Moment hierarchy for the spin-1/2 Heisenberg model on the pendant-spin honeycomb lattice, J = (1, 0.5)

Spins 1/2 sit on the infinite honeycomb lattice with one extra site hanging from every site. Its 2D cell has four sites (A1, A2, B1, B2), and A2(−1,0) is A2 shifted by (−1,0) cells. Each cell's five bonds form two symmetry classes:
class 1, J₁ = 1: A1–A2, A1–A2(−1,0), A1–A2(0,−1) (making a connected net)
class 2, J₂ = 0.5: A1–B2, A2–B1 (to the pendant sites, making dimers)
H = Σ J Sᵢ·Sⱼ counts each bond once, with ħ = 1. Bound the ground-state energy per site, e.

Bounds and proved ranges are rounded outwards (lower ends down, upper ends up), and a tiny safety margin can shift even round values. Gaps and percentages come from the printed numbers.

Let c₁, c₂ be the means of ⟨S·S⟩ over each class. Then e = 0.75 c₁ + 0.25 c₂. Squares give a first bound. Their four-spin terms cancel by S×S = iS, and an unbonded pair is given its extreme S·S.
Let S be A1's spin, and L₁ the sum over A2, A2(−1,0), A2(0,−1) and L₂ the spin of B2. For U = −3S − 0.5 L₁ − 0.5 L₂ + iS×(L₁ + L₂) and V = 1.5 + S·(L₁ + L₂),
  0 ≤ U†·U + V² = 9 + 10S·L₁ + 10S·L₂ + L₁² + 2L₁·L₂ + L₂².
On average S·L₁ = 3c₁, S·L₂ = c₂, L₁² ≤ 3.75, L₁·L₂ ≤ 0.75 and L₂² = 0.75, so 30c₁ + 10c₂ ≥ −15.
Multiplying by 0.025 gives e ≥ −0.3750.

Any state bounds e from above. These repeat a unit along the given cell vectors, perhaps with commuting or disjoint gates on top, so that interval arithmetic can evaluate them on the infinite lattice.
optimized unit | repeated by | e ≤
four unentangled spins | (1,0) (0,1) | −0.25 + 10⁻⁶
four spins with 5 commuting gates exp(−iθSᶻSᶻ), one a bond, in local axes | (1,0) (0,1) | −0.3283
one 12-site cluster | (1,1) (1,−2) | −0.3169
one 16-site cluster joined by two 4-site gates | (2,0) (0,2) | −0.3356

The matrix ⟨P†Q⟩ over any list of operators is positive semidefinite in every state. A ground state averaged over symmetries keeps its energy, so entries can be equated under translations and 12 point operations, and many vanish or coincide by spin symmetries and time reversal. Optimizing over the remaining entries, or moments, is a semidefinite program, whose dual certificate is verified in interval arithmetic. Lists are centred on A1 and B1, with 1 included, and reach is the sum of an operator's sites' distances from the centre, in bonds. For example, with A1, A2, B2 as sites 0 to 2, the matrix's real part, summed over components, includes
P \ Q | S₀ | S₁ | S₂ | iS₀×S₁ | iS₀×S₂
S₀ | 3/4 | c₁ | c₂ | −c₁ | −c₂
S₁ | c₁ | 3/4 | ⟨S₁·S₂⟩ | c₁ | 0
S₂ | c₂ | ⟨S₁·S₂⟩ | 3/4 | 0 | c₂
iS₀×S₁ | −c₁ | c₁ | 0 | 3/8 − (1/2)c₁ | (1/2)⟨S₁·S₂⟩
iS₀×S₂ | −c₂ | 0 | c₂ | (1/2)⟨S₁·S₂⟩ | 3/8 − (1/2)c₂

rung | operators added (how many at each centre) | moments | e ≥ | relative gap to −0.3356 | uncertified c₁, c₂ | seconds
1 | Sᵢ to reach 1 (5+2) | 4 | −0.7501 | 124% | −0.75, −0.75 | <0.1
2 | Sᵢ to reach 6 (110+77) | 101 | −0.7501 | 124% | −0.75, −0.75 | 0.1
3 | Sᵢ·Sⱼ on bonds to reach 9 (88+55) | 189 | −0.5001 | 49% | −0.50, −0.50 | 0.3
4 | Sᵢ×Sⱼ on bonds to reach 7 (55+31) | 297 | −0.3599 | 7.2% | −0.36, −0.36 | 0.6
5 | rank-2 SᵢSⱼ on bonds to reach 9 (88+55) | 365 | −0.3599 | 7.2% | −0.36, −0.36 | 0.9
6 | products of spins two steps apart to reach 4 (135+45) | 1038 | −0.3519 | 4.9% | −0.35, −0.37 | 3
7 | three-spin products to reach 3 (60+12) | 1390 | −0.3475 | 3.5% | −0.34, −0.37 | 4
8 | Sᵢ to reach 7 (149+110); Sᵢ·Sⱼ on bonds to reach 15 (229+175); Sᵢ×Sⱼ on bonds to reach 11 (127+88); rank-2 SᵢSⱼ on bonds to reach 15 (229+175); products of spins two steps apart to reach 6 (288+135); three-spin products to reach 7 (180+60) | 4122 | −0.3461 | 3.1% | −0.34, −0.37 | 58
Rank 2 is the symmetric traceless part of the tensor product, and pairs two steps apart get all three products. Three-spin products live on connected triples, as Sᵢ(Sⱼ·Sₖ) and Sᵢ·(Sⱼ×Sₖ). The levels of a three-arm star require 3c₁ ≥ −1.25, but rungs 1, 2 and 3 have −2.25, −2.25 and −1.50. Rung 4 has −1.08.

Starting from rung 7's −0.3475, each group of operators is either dropped or extended by one shell, and the extensions' gains were used to choose rung 8:
operators | e ≥ if dropped | next reach (how many) | moments | e ≥ if extended
Sᵢ | −0.3505 | 7 (149+110) | 1558 | −0.3474
Sᵢ·Sⱼ on bonds | −0.3475 | 11 (127+88) | 1483 | −0.3475
Sᵢ×Sⱼ on bonds | −0.3501 | 9 (88+55) | 1390 | −0.3473
rank-2 SᵢSⱼ on bonds | −0.3475 | 11 (127+88) | 1668 | −0.3474
products of spins two steps apart | −0.3502 | 6 (288+135) | 1855 | −0.3466
three-spin products | −0.3519 | 5 (96+24) | 1693 | −0.3470
Dropping three-spin products costs most, 0.0044 or 37% of that rung's gap. Of the extensions that were run, that of products of spins two steps apart gains most, 0.0009 or 7.6% of that rung's gap. Adding Sᵢ·Sⱼ on bonds gained 0.25 at first, but none of that is lost by dropping them now.

Rung 8 raises the −0.3750 worked out above to −0.3461, with a separate certificate that isn't printed. So −0.3461 ≤ e ≤ −0.3356, which is 0.0856 to 0.0961 below the unentangled state's −0.25. Quantum Monte Carlo on 896 sites at temperature 1/40 gives an uncertified −0.3382 ± 0.0001, 75% of the way from the lower bound to the upper. Minimizing and maximizing a mean under rung 7 and e ≤ −0.3356 bounds it too.
symmetry-averaged mean | rung 8, uncertified | best trial state | proved range
c₁ | −0.339 | −0.329 | −0.371 to −0.280
c₂ | −0.368 | −0.356 | −0.500 to −0.229
S·S on A1–B1 (2 steps) | 0.218 | not run | 0.146 to 0.241
S·S on A1–A1(1,0) (2 steps) | 0.180 | not run | 0.109 to 0.227
S·S on A1–A2(1,−1) (3 steps) | −0.168 | not run | −0.266 to −0.042
S·S on A1–B2(1,0) (3 steps) | −0.205 | not run | −0.275 to −0.084
S·S on A1–B1(1,−1) (4 steps) | 0.199 | not run | not run

At other values of the spin S, rung 7 and a state with commuting gates, its repeating unit and angles chosen afresh for each row, give these bounds, beside the rung's uncertified means, all divided by S²:
S | e/S² ≥ | e/S² ≤ | relative gap | c₁ | c₂ | S·S on A1–B1
1 | −1.1848 | −1.1477 | 3.2% | −1.18 | −1.21 | 0.93
3/2 | −1.1197 | −1.0964 | 2.1% | −1.11 | −1.14 | 0.95
2 | −1.0884 | −1.0715 | 1.6% | −1.08 | −1.10 | 0.96
5/2 | −1.0700 | −1.0568 | 1.2% | −1.07 | −1.08 | 0.97
3 | −1.0580 | −1.0472 | 1.0% | −1.06 | −1.07 | 0.98